Building the Kantorovich potential of seven electrons on 13 sites of a kagome lattice

A finite lattice model has seven electrons, at most one per site. Along two unit vectors at 60°, the sites are A (3,0), B (0,1), C (1,1), D (2,1), E (3,1), F (4,1), G (1,2), H (3,2), J (1,3), K (2,3), L (3,3), M (4,3), P (1,4):

       A
  B C D E F
     G   H
      J K L M
       P

The screened pair energy 100 exp(−r/2)/r is rounded to w = 61, 24, 18, 10, 7, 5, 5, 3, 3, 1 at squared distances r² = 1, 3, 4, 7, 9, 12, 13, 16, 19, 28. The mean occupations are ρ = A 0.3, B 0.7, C 0.8, D 0.5, E 0.5, F 0.2, G 0.5, H 0.6, J 0.7, K 0.7, L 0.2, M 0.7, P 0.6. A plan is a mixture of configurations (lists of occupied sites) with these means, and V is the least mean repulsion of any plan. No quantum state with these occupations has less.

The pair energies are
   B  C  D  E  F  G  H  J  K  L  M  P
A 10 24 61 61 24 18 18 10 10  7  5  5
B    61 18  7  3 24  5 10  5  3  1  5
C       61 18  7 61 10 18 10  5  3  7
D          61 18 61 24 24 18 10  5 10
E             61 24 61 18 24 18 10 10
F                10 61 10 18 24 18  7
G                   18 61 24 10  5 18
H                      24 61 61 24 18
J                         61 18  7 61
K                            61 18 61
L                               61 24
M                                  10

Given any potential u on the sites, call a configuration's repulsion minus its sum of u its net energy. If c is the lowest of the 1716 net energies, averaging gives V ≥ c + Σ u_i ρ_i. Start from the Fermi–Amaldi potential, 6/7 of Σ_{j≠i} w_ij ρ_j, rounded: u = A 115, B 81, C 132, D 171, E 150, F 118, G 173, H 154, J 154, K 164, L 155, M 59, P 119. The lowest is ABDFGLP, with c = 370 − 115 − 81 − 171 − 118 − 173 − 155 − 119 = −562, so V ≥ −562 + 926.1 = 364.1.

If every lowest configuration has at most k electrons in a set S, but ρ(S) > k, raising u on S by δ gains δ(ρ(S) − k), until a fuller configuration ties. Each step scans many sets for an S with a large gain. It lists the configurations that are lowest, then one that ties with them soonest and its present net energy.
1. S = ACDEGHJKM has ρ = 5.3 but gets 3 from ABDFGLP. ACFGJKL has 5 there, at 491 − 115 − 132 − 118 − 173 − 154 − 164 − 155 = −520, so δ = 42/2 = 21. Now u = (136, 81, 153, 192, 171, 118, 194, 175, 175, 185, 155, 80, 119), c = −625, V ≥ 412.4.
2. S = BCEHJKP has ρ = 4.6 but gets at most 3 from ABDFGLP, ACFGJKL, ACFGKLP. ACGHKMP has 4 there, at 428 − 136 − 153 − 194 − 175 − 185 − 80 − 119 = −614, so δ = 11. Now u = (136, 92, 164, 192, 182, 118, 194, 186, 186, 196, 155, 80, 130), c = −658, V ≥ 430.
3. S = BCDEFHM has ρ = 4 but gets at most 3 from ACFGJKL, ACFGKLP, ACGHKMP. ABDHJKM has 4 there, at 419 − 136 − 92 − 192 − 186 − 186 − 196 − 80 = −649, so δ = 9. Now u = (136, 101, 173, 201, 191, 127, 194, 195, 186, 196, 155, 89, 130), c = −685, V ≥ 439.
4. S = BCEFHJKP has ρ = 4.8 but gets 4 from ABDHJKM, ACGHKMP. ABCEJKM has 5 there, at 391 − 136 − 101 − 173 − 191 − 186 − 196 − 89 = −681, so δ = 4. Now u = (136, 105, 177, 201, 195, 131, 194, 199, 190, 200, 155, 89, 134), c = −701, V ≥ 442.2.
5. S = ABCDEFGHJKP has ρ = 6.1 but gets 6 from ABCEJKM, ABCHJKM, ABDHJKM, ACGHKMP, BCEHJMP, CDEHJMP. ACFGHKP has 7 there, at 490 − 136 − 177 − 131 − 194 − 199 − 200 − 134 = −681, so δ = 20. Now u = (156, 125, 197, 221, 215, 151, 214, 219, 210, 220, 155, 89, 154), c = −821, V ≥ 444.2.
6. S = BCDGL has ρ = 2.7 but gets 2 from ABCEJKM, ABCHJKM, ABDHJKM, ACFGHKP, ACGHKMP, BCEHJMP, CDEHJMP. ABCEJKL has 3 there, at 459 − 156 − 125 − 197 − 215 − 210 − 220 − 155 = −819, so δ = 2. Now u = (156, 127, 199, 223, 215, 151, 216, 219, 210, 220, 157, 89, 154), c = −825, V ≥ 445.6.
7. S = GJ has ρ = 1.2 but gets 1 from ABCEJKL, ABCEJKM, ABCHJKM, ABDHJKM, ACFGHKP, ACGHKMP, BCDEJKM, BCDFJKM, BCEHJMP, BDEGKMP, CDEHJMP. ABEGJKM has 2 there, at 413 − 156 − 127 − 215 − 216 − 210 − 220 − 89 = −820, so δ = 5. Now u = (156, 127, 199, 223, 215, 151, 221, 219, 215, 220, 157, 89, 154), c = −830, V ≥ 446.6.
8. S = BCDGHJKLP has ρ = 5.3 but gets at most 5 from ABCEJKL, ABCEJKM, ABCHJKM, ABDHJKM, ABEGJKM, ACFGHKP, ACGHKMP, BCDEJKM, BCDFJKM, BCEHJMP, BDEGKMP, CDEHJMP. ABDGHLP has 6 there, at 428 − 156 − 127 − 223 − 221 − 219 − 157 − 154 = −829, so δ = 1. Now u = (156, 128, 200, 224, 215, 151, 222, 220, 216, 221, 158, 89, 155), c = −835, V ≥ 446.9.
9. S = GJ has ρ = 1.2 but gets 1 from ABCEJKL, ABCHJKM, ABDGHLP, ABDHJKM, ACFGHKP, ACGHKMP, BCDEJKM, BCDFJKL, BCDFJKM, BCEHJMP, BDEGKMP, CDEHJMP. ABEGJKM has 2 there, at 413 − 156 − 128 − 215 − 222 − 216 − 221 − 89 = −834, so δ = 1. Now u = (156, 128, 200, 224, 215, 151, 223, 220, 217, 221, 158, 89, 155), c = −836, V ≥ 447.1.
10. S = BCDGHJKP has ρ = 5.1 but gets at most 5 from ABCEJKL, ABCHJKM, ABDGHLP, ABDHJKM, ABEGJKM, ACFGHKP, ACGHJKM, ACGHKMP, BCDEJKM, BCDFJKL, BCDFJKM, BCEHJMP, BDEGKMP, CDEHJMP. ABDGHKP has 6 there, at 492 − 156 − 128 − 224 − 223 − 220 − 221 − 155 = −835, so δ = 1. Now u = (156, 129, 201, 225, 215, 151, 224, 221, 218, 222, 158, 89, 156), c = −841, V ≥ 447.2.

No set is short now, yet the lowest configurations still can't be mixed into ρ. Maximizing over all potentials at once, a linear program, gives u = (150, 130, 205, 226, 211, 145, 228, 221, 219, 222, 158, 87, 157), c = −842 and V ≥ 447.5. Its lowest configurations do yield a plan, which attains that bound:
probability | configuration | repulsion | sum of u
0.2 | BCDEJKM | 458 | 1300
0.2 | BCEHJMP | 388 | 1230
0.1 | ACGHJKM | 490 | 1332
0.1 | ACGHJLP | 496 | 1338
0.1 | ACGHKMP | 428 | 1270
0.1 | BCDFJKL | 463 | 1305
0.1 | BDEGKMP | 419 | 1261
0.1 | BDFGHKP | 487 | 1329
Hence V = 0.2·458 + 0.2·388 + 0.1·490 + 0.1·496 + 0.1·428 + 0.1·463 + 0.1·419 + 0.1·487 = 447.5, which is 93.09 below the mean field, Σ_{i<j} w_ij ρ_i ρ_j = 540.59. Relative to that 93.09, the gap was 90% initially, 19% after step 2, 3.5% after step 5, 0.64% after step 8 and 0.32% after step 10.

A state with this density exceeds V by its mean net energy above c. The next configurations are BCDFHJK (1 above), BCDFHJP (1 above), BDEGHLP (1 above), BDEGHMP (1 above), ABCGHKP (2 above) and BCDFJKM (2 above). So any state with this density, quantum or classical, whose repulsion is at most 447.6 has at least 90% of its probability on the 17 lowest ones.